A donor in a flat parabolic wire

The confinement has ω_x = 0.25. In effective atomic units and without spin, H = ½p² + 0.03125x² − 1/r. Enclose E, the second level with even parity under x → −x and odd parity under y → −y, in the 2D continuum.

Bounds, including intermediate ones, are rounded outwards (lower ones down, upper ones up), and each ε up to which W ≥ 0 is proved is rounded down. Gaps and percentages come from the printed numbers.

Expanded, H = H₀ − 1/r with H₀ = ½p² + 0.03125x². Its normal modes have Ω = 0.25 along x, and motion along y is free. So its spectrum in the sector starts at E₀ = 0.125.

Dropping the harmonic terms leaves the Coulomb level n = 5/2, so E ≥ −2/25. Giving 0.385p² to the attraction puts its level n = 5/2 at −0.08/0.77. Then H₀ − 0.385p² starts at 0.125·√0.23 ≥ 0.05994. Together, E ≥ −0.04396.

To prove E ≥ ε, show that H − ε has at most one negative eigenvalue. For a share t of the kinetic energy, write H − ε = [t(p² + λ²)/2 − 1/r] + W. The bracket is diagonal in the Sturmians, which are Coulomb functions with the common exponent λ and ⟨1/r⟩ = 1. Its entries are tλn − 1, with n = radial nodes + |m| + ½, so only the first few are negative. If W ≥ 0, then W ≥ WP(PWP)⁻¹PW for any projector P (Aronszajn), and with P on a few Sturmians that leaves a finite matrix. For one function φ, with w = ⟨s, Wφ⟩ on each Sturmian s, the determinant changes sign, so that one negative eigenvalue is lifted, if ⟨φ, Wφ⟩ + Σw²/(tλn − 1) < 0. Sturmians left out of a table have w = 0.

Take t = 0.75, λ = 0.5 and ε = −0.032. Then H₀ − 0.375p² starts at 0.125·√0.25 ≥ 0.062500. That is at least ε + tλ²/2 = 0.06175, so W ≥ 0. For the single Sturmian φ with n, abs(m) = 5/2, 1,
  Wφ = [0.3125/r − 0.093 + 0.03125x²]φ.
The table has each operator's element between s and φ at λ = 1. By scaling, w is their sum with the weights −0.093/0.5 = −0.186 and 0.03125/0.5³ = 0.25, plus 0.3125 for s = φ.
s (n, abs(m)) | overlap | x² | w | tλn − 1 | w²/(tλn − 1)
3/2, 1 | −√3/2 | −15√3/8 | −0.6508 | −0.4375 | −0.9681
5/2, 1 | 5/2 | 75/8 | 2.191 | −0.0625 | −76.81
7/2, 1 | −√2 | −135√2/16 | −2.720 | 0.3125 | 23.67
7/2, 3 | 0 | −35√30/16 | −2.995 | 0.3125 | 28.70
9/2, 1 | 0 | 21√30/16 | 1.797 | 0.6875 | 4.697
9/2, 3 | 0 | 13√210/16 | 2.944 | 0.6875 | 12.61
11/2, 1 | 0 | −3√5/4 | −0.4193 | 1.0625 | 0.1655
11/2, 3 | 0 | −√210/4 | −0.9057 | 1.0625 | 0.7720
The last column and ⟨φ, Wφ⟩ = 2.191 add up to −5.0 < 0. That lifts one of the two negative eigenvalues, so E ≥ −0.032.

Now P takes all Sturmians with n ≤ N. The upper bound is Rayleigh–Ritz's in the same shells, with its own λ, and both are checked in interval arithmetic.
N | functions | λ | t | lower | upper | gap/binding | seconds, given λ
5/2 | 2 | 0.75 | 0.39 | −0.013 | 0.24 | 2.6 | 0.02
7/2 | 4 | 0.6 | 0.48 | 0.003 | 0.100 | 1.0 | 0.02
11/2 | 9 | 0.8 | 0.283 | 0.014 | 0.050 | 0.37 | 0.03
15/2 | 16 | 1 | 0.185 | 0.0200 | 0.0370 | 0.18 | 0.03
21/2 | 30 | 0.8 | 0.258 | 0.0247 | 0.0316 | 0.072 | 0.03
29/2 | 56 | 1 | 0.17 | 0.0276 | 0.02912 | 0.016 | 0.03
41/2 | 110 | 1.2 | 0.122 | 0.028602 | 0.028724 | 0.0013 | 0.08
57/2 | 210 | 1.2 | 0.12 | 0.0286958 | 0.02870105 | 5.5e-5 | 0.1
81/2 | 420 | 1.5 | 0.081 | 0.028700487 | 0.028700518 | 3.2e-7 | 0.3
The binding energy obeys 0.096299482 ≤ E₀ − E ≤ 0.096299513, and relative gaps use its lower end. The earlier lower bounds fall short of the best upper one by 113% (free atom), 75% (shared kinetic energy) and 63% (one-function projection). For a host like InP (mass 0.08, permittivity 12.5) the energy unit is 13.9 meV, so this level lies about 1.34 meV below E₀.

Keeping only the lowest angular momenta, at N = 57/2 and the same λ, with t searched afresh:
max abs(m) | its weight in ψ at N = 81/2 (uncertified) | lower | upper
1 | 0.5819 | −0.049 | 0.20
3 | 0.2782 | 0.005 | 0.082
5 | 0.0970 | 0.013 | 0.048
7 | 0.0299 | 0.0195 | 0.0360
9 | 0.0090 | 0.0238 | 0.0315

At N = 57/2 and λ = 1.2, a small t leaves more Sturmians with tλn < 1, and a large t makes W ≥ 0 fail sooner:
t | 1/(tλ) | W ≥ 0 is proved up to ε = | lower
0.01 | 83.3 | 0.11717 | none found
0.03 | 27.8 | 0.10151 | −0.23
0.07 | 11.9 | 0.07014 | 0.028685
0.12 | 6.94 | 0.03086 | 0.0286958
0.23 | 3.62 | −0.05592 | −0.0560

The best Ritz function's moments (uncertified) are ⟨1/r⟩ ≈ 0.180, ⟨x²⟩ ≈ 1.90 and ⟨y²⟩ ≈ 67.8.

Other levels, bounded the same way:
sector | level | lower | upper | level − E ≥ | ≤
even in x, even in y | 1 | −1.994197 | −1.994196 | −2.022898 | −2.022896
odd in x, even in y | 1 | −0.070407 | −0.070406 | −0.099108 | −0.099106
odd in x, odd in y | 1 | 0.183302 | 0.183304 | 0.154601 | 0.154604
even in x, odd in y | 1 | −0.166845 | −0.166841 | −0.195546 | −0.195541

Varying a factor on the confining frequencies:
factor | E₀ | binding at least | at most
0.3 | 0.0375 | 0.090119 | 0.090120
0.7 | 0.0875 | 0.094102 | 0.094103
1 | 0.125 | 0.096299 | 0.096300
1.4 | 0.175 | 0.098545 | 0.098546